Bi¹⁴⁺ with a weaker or stronger exclusion principle

The bismuth ion Bi¹⁴⁺ has 69 electrons and a fixed nucleus, with H = Σᵢ(−½∇ᵢ² − 83/rᵢ) + W (continuum, nonrelativistic, atomic units), where W sums 1/rᵢⱼ over 2346 pairs. Suppose that the electrons were fermions with g spin states: g = 2 is the real case, and g = 69 has the same lowest energy as bosons. Bound the lowest energy E(g) for g = 1, 2, 4, 5, 12 and 69.

Bounds on energies and on their ratios are rounded outwards (lower ones down, upper ones up). Gaps and percentages come from the printed numbers.

Without W, shell n holds gn² particles at −3444.5/n²:

g | shell populations | Σ 1/(2n²) | E(g) ≥
1 | 1, 4, 9, 16, 25, 14 | 97/36 | −18563
2 | 2, 8, 18, 32, 9 | 209/50 | −28797
4 | 4, 16, 36, 13 | 205/32 | −44133
5 | 5, 20, 44 | 67/9 | −51285
12 | 12, 48, 9 | 25/2 | −86113
69 | 69 | 69/2 | −237671

Smearing the 69 electrons to Gaussians of width s lowers their repulsion, and their difference from a screening charge (charges q shaped like exp(−r²/a²)) has a positive Coulomb energy. Dropping that square gives Onsager's inequality W ≥ Σᵢu(rᵢ) − D, with u(r) = maxₛ[Σq erf(r/√(a² + s²))/r − 1/(√(2π)s)] and D = ΣΣqq′/√(π(a² + a′²)). That leaves independent electrons, whose lowest levels we add up. This holds for every g, with g(2l + 1) places in each level of −½∇² − 83/r + u.

For g = 1, (q, a) = (3.2, 0.037), (12.2, 0.13), (26.6, 0.37), (26.7, 0.89) gives D ≤ 4515.91 and, per electron, the lower bounds 1s −3165.89, 2s −622.54, 2p³ −613.82, 3s −192.88, 3p³ −187.66, 3d⁵ −177.42, 4s −68.36, 4p³ −65.41, 4d⁵ −59.66, 4f⁷ −51.37, 5s −26.05, 5p³ −24.48, 5d⁵ −21.45, 5f⁷ −17.15, 5g⁹ −11.81, 6s −11.48, 6p³ −10.73, 6d⁵ −9.32, 6f⁵ −7.44, so E(1) ≥ −8755.88 − 4515.91 ≥ −13272. Hartree–Fock for 1s 2s 2p³ 3s 3p³ 3d⁵ 4s 4p³ 4d⁵ 4f⁷ 5s 5p³ 5d⁵ 5f⁷ 5g⁹ 6s 6p³ 6d⁵ 6f⁵ gives E(1) ≤ −13110.

For g = 2, (q, a) = (3.5, 0.025), (13.8, 0.089), (30.4, 0.27), (20.9, 0.6) gives D ≤ 7166.14 (the unrounded sum of self-energies near 195, 854, 1366, 290 and cross terms near 590, 443, 137, 1665, 537, 1090) and, per electron, the lower bounds 1s² −3016.85, 2s² −523.56, 2p⁶ −506.59, 3s² −135.41, 3p⁶ −126.96, 3d¹⁰ −110.72, 4s² −39.37, 4p⁶ −35.53, 4d¹⁰ −28.30, 4f¹⁴ −18.41, 5s² −14.89, 5p⁶ −13.42, 5d −10.80, so E(2) ≥ −13213.90 − 7166.14 ≥ −20381. Hartree–Fock for [Xe] 4f¹⁴ 5d gives E(2) ≤ −20035.

For g = 4, (q, a) = (3.2, 0.015), (12.1, 0.052), (33.7, 0.16), (19.8, 0.44) gives D ≤ 11262.92 and, per electron, the lower bounds 1s⁴ −2799.30, 2s⁴ −403.75, 2p¹² −374.08, 3s⁴ −82.30, 3p¹² −70.75, 3d²⁰ −49.30, 4s⁴ −23.74, 4p⁹ −20.14, so E(4) ≥ −19741.58 − 11262.92 ≥ −31005. Hartree–Fock for 1s⁴ 2s⁴ 2p¹² 3s⁴ 3p¹² 3d²⁰ 4s⁴ 4p⁹ gives E(4) ≤ −30354.

For g = 5, (q, a) = (3.7, 0.014), (15.4, 0.052), (26.1, 0.16), (23.5, 0.27) gives D ≤ 13345.55 and, per electron, the lower bounds 1s⁵ −2709.26, 2s⁵ −358.88, 2p¹⁵ −324.14, 3s⁵ −62.82, 3p¹⁵ −50.93, 3d²⁴ −29.77, so E(5) ≥ −21995.33 − 13345.55 ≥ −35341. Hartree–Fock for 1s⁵ 2s⁵ 2p¹⁵ 3s⁵ 3p¹⁵ 3d²⁴ gives E(5) ≤ −34545.

For g = 12, (q, a) = (4.6, 0.01), (7.9, 0.023), (40.8, 0.076), (15.2, 0.23) gives D ≤ 23861.34 and, per electron, the lower bounds 1s¹² −2262.98, 2s¹² −191.71, 2p³⁶ −137.12, 3s⁹ −35.90, so E(12) ≥ −34715.70 − 23861.34 ≥ −58578. Hartree–Fock for 1s¹² 2s¹² 2p³⁶ 3s⁹ gives E(12) ≤ −56966.

For g = 69, (q, a) = (2.6, 0.0059), (17.8, 0.012), (35, 0.023), (13.5, 0.044) gives D ≤ 86794.69 (the unrounded sum of self-energies near 457, 10533, 21248, 1652 and cross terms near 3905, 4324, 892, 27098, 5945, 10739) and, per electron, the lower bounds 1s⁶⁹ −770.45, so E(69) ≥ −53161.05 − 86794.69 ≥ −139956. Hartree–Fock for 1s⁶⁹ gives E(69) ≤ −133897. By hand, 69 copies of exp(−ζr) with ζ = 83 − 5 × 68/16 = 61.75 give −69ζ²/2 ≤ −131550.

Each gap, split by evaluating the steps in the determinant, against its exchange and self-interaction energy X (uncertified):

g | gap | gap/upper bound's size | smearing loss | dropped square | the rest | X | gap/X
1 | 162 | 1.2% | 59 | 101 | 2 | 282 | 0.57
2 | 346 | 1.7% | 150 | 192 | 4 | 357 | 0.97
4 | 651 | 2.1% | 290 | 355 | 6 | 452 | 1.4
5 | 796 | 2.3% | 354 | 436 | 6 | 491 | 1.6
12 | 1612 | 2.8% | 685 | 915 | 12 | 665 | 2.4
69 | 6059 | 4.5% | 2332 | 3675 | 52 | 1257 | 4.8

Thomas–Fermi theory would make E proportional to g^(2/3), which ratios of the bounds can test.

g | (g/2)^(2/3) | E(g)/E(2), certified | that scaling is
1 | 0.630 | 0.643 to 0.663 | too small
4 | 1.587 | 1.489 to 1.548 | too large
5 | 1.842 | 1.694 to 1.764 | too large
12 | 3.302 | 2.795 to 2.924 | too large
69 | 10.598 | 6.569 to 6.986 | too large

So the exclusion principle costs Bi¹⁴⁺ between 113516 and 119921 hartree.